Freezing one spin at a time: a lower bound for an open chain of 6 sites in the Hubbard model

The six sites have one orbital each, and the five bonds are 1–2–3–4–5–6. The Hamiltonian is H = −t Σ hᵢⱼ + U Σ nᵢ↑nᵢ↓, where hᵢⱼ = Σσ (c†ᵢσ cⱼσ + h.c.) hops along a bond. Here t = 1 and U = 1, so energies are in units of t.

We bound E₀, the lowest energy of this finite lattice model with four electrons, from below using only 6×6 matrices.

Bounds are rounded outwards (lower ones down, upper ones up), unless marked “about”. Gaps and percentages come from the printed numbers.

The one-electron levels are ±1.802, ±1.247 and ±0.445, so four free electrons close a shell below a gap of 0.802. Minimizing the one-body part and the interaction separately gives about −6.10. From above, the best determinant found gives −5.3937 and a numerical eigenvector of spin 0 over 225 determinants gives E₀ ≤ −5.4777, a correlation energy of 0.0840.

Every multiplet has a state with two electrons of each spin. Write H = H↑ + H↓, where H↑ has the up spins' one-body terms and half of the interaction. The down electrons don't move in H↑ (a Falicov–Kimball model), so its minimum is found by freezing them on two sites, raising those by 0.5, and filling the lowest two levels. H↓ has the same minimum. There are 15 patterns, in 9 symmetry classes, and all were bounded in interval arithmetic in <0.01 s. A bond is cut if just one of its ends holds a frozen electron.

frozen on | equivalent patterns | bonds cut | moving electrons there | energy ≥
{1, 6} | 1 | 2 | 0.31 | −2.8602
{1, 4} | 2 | 3 | 0.37 | −2.8232
{1, 3} | 2 | 3 | 0.45 | −2.7992
{3, 4} | 1 | 2 | 0.46 | −2.7727
{1, 2} | 2 | 1 | 0.45 | −2.7675
{1, 5} | 2 | 3 | 0.52 | −2.7524
{2, 4} | 2 | 4 | 0.59 | −2.7107
{2, 3} | 2 | 2 | 0.65 | −2.6928
{2, 5} | 1 | 4 | 0.71 | −2.6486

With {1, 6} frozen, the filled levels are −1.759 and −1.101, and the next is −0.195. Before rounding, the filled levels add up to the table's first energy, so E₀ ≥ 2×(−2.8602) = −5.7204. That closes 61% of the distance from −6.10 to the upper bound and leaves 289% of the correlation energy.

Nothing yet makes the frozen and the moving electrons share one density, as the two spins do at Sᶻ = 0 in any multiplet. Adding Σ wᵢ(nᵢ↑ − nᵢ↓) to H↑ and subtracting it from H↓ leaves H unchanged, and keeps the halves mirror images. A moving electron now pays wᵢ and a frozen one −wᵢ. The table gives mean densities per spin and site for the pattern above, each rounded on its own, and tuned values of w, with w₁ = 0.

equivalent sites | frozen | moving | trial state | w
1, 6 | 1 | 0.15 | 0.26 | 0
2, 5 | 0 | 0.48 | 0.42 | 0.1
3, 4 | 0 | 0.37 | 0.33 | 0.05

lowest patterns now | bonds cut | filled levels' sum ≥ | Σw over the pattern | energy ≥
{3, 4} | 2 | −2.6529 | 0.1 | −2.7529
{1, 2} | 1 | −2.6493 | 0.1 | −2.7493
{1, 4} | 3 | −2.6985 | 0.05 | −2.7485
{2, 4} | 4 | −2.5966 | 0.15 | −2.7466
{2, 5} | 4 | −2.5415 | 0.2 | −2.7415
{1, 5} | 3 | −2.6334 | 0.1 | −2.7334

So E₀ ≥ 2×(−2.7529) = −5.5058, and the gap shrinks by 88%, to 33% of the correlation energy. For other U and electron numbers N the same steps give:

U | N | a lowest pattern at w = 0 | bonds cut | E₀ ≥ | with tuned w | E₀ ≤ (determinant)
−4 | 4 | {2, 5} | 4 | −11.061 | −10.814 | −9.990
0.5 | 4 | {1, 6} | 2 | −5.891 | −5.774 | −5.743
2 | 4 | {1, 6} | 2 | −5.465 | −5.134 | −4.703
4 | 4 | {1, 6} | 2 | −5.159 | −4.810 | −3.739
8 | 4 | {1, 6} | 2 | −4.887 | −4.605 | −3.071
16 | 4 | {1, 6} | 2 | −4.701 | −4.470 | −3.048
1 | 2 | {1} | 1 | −3.565 | −3.445 | −3.396
1 | 6 | {1, 3, 5} | 5 | −5.703 | −5.703 | −5.487
1 | 8 | {2, 3, 4, 5} | 2 | −3.721 | −3.506 | −3.393
1 | 10 | {1, 2, 3, 4, 5} | 1 | 0.435 | 0.555 | 0.604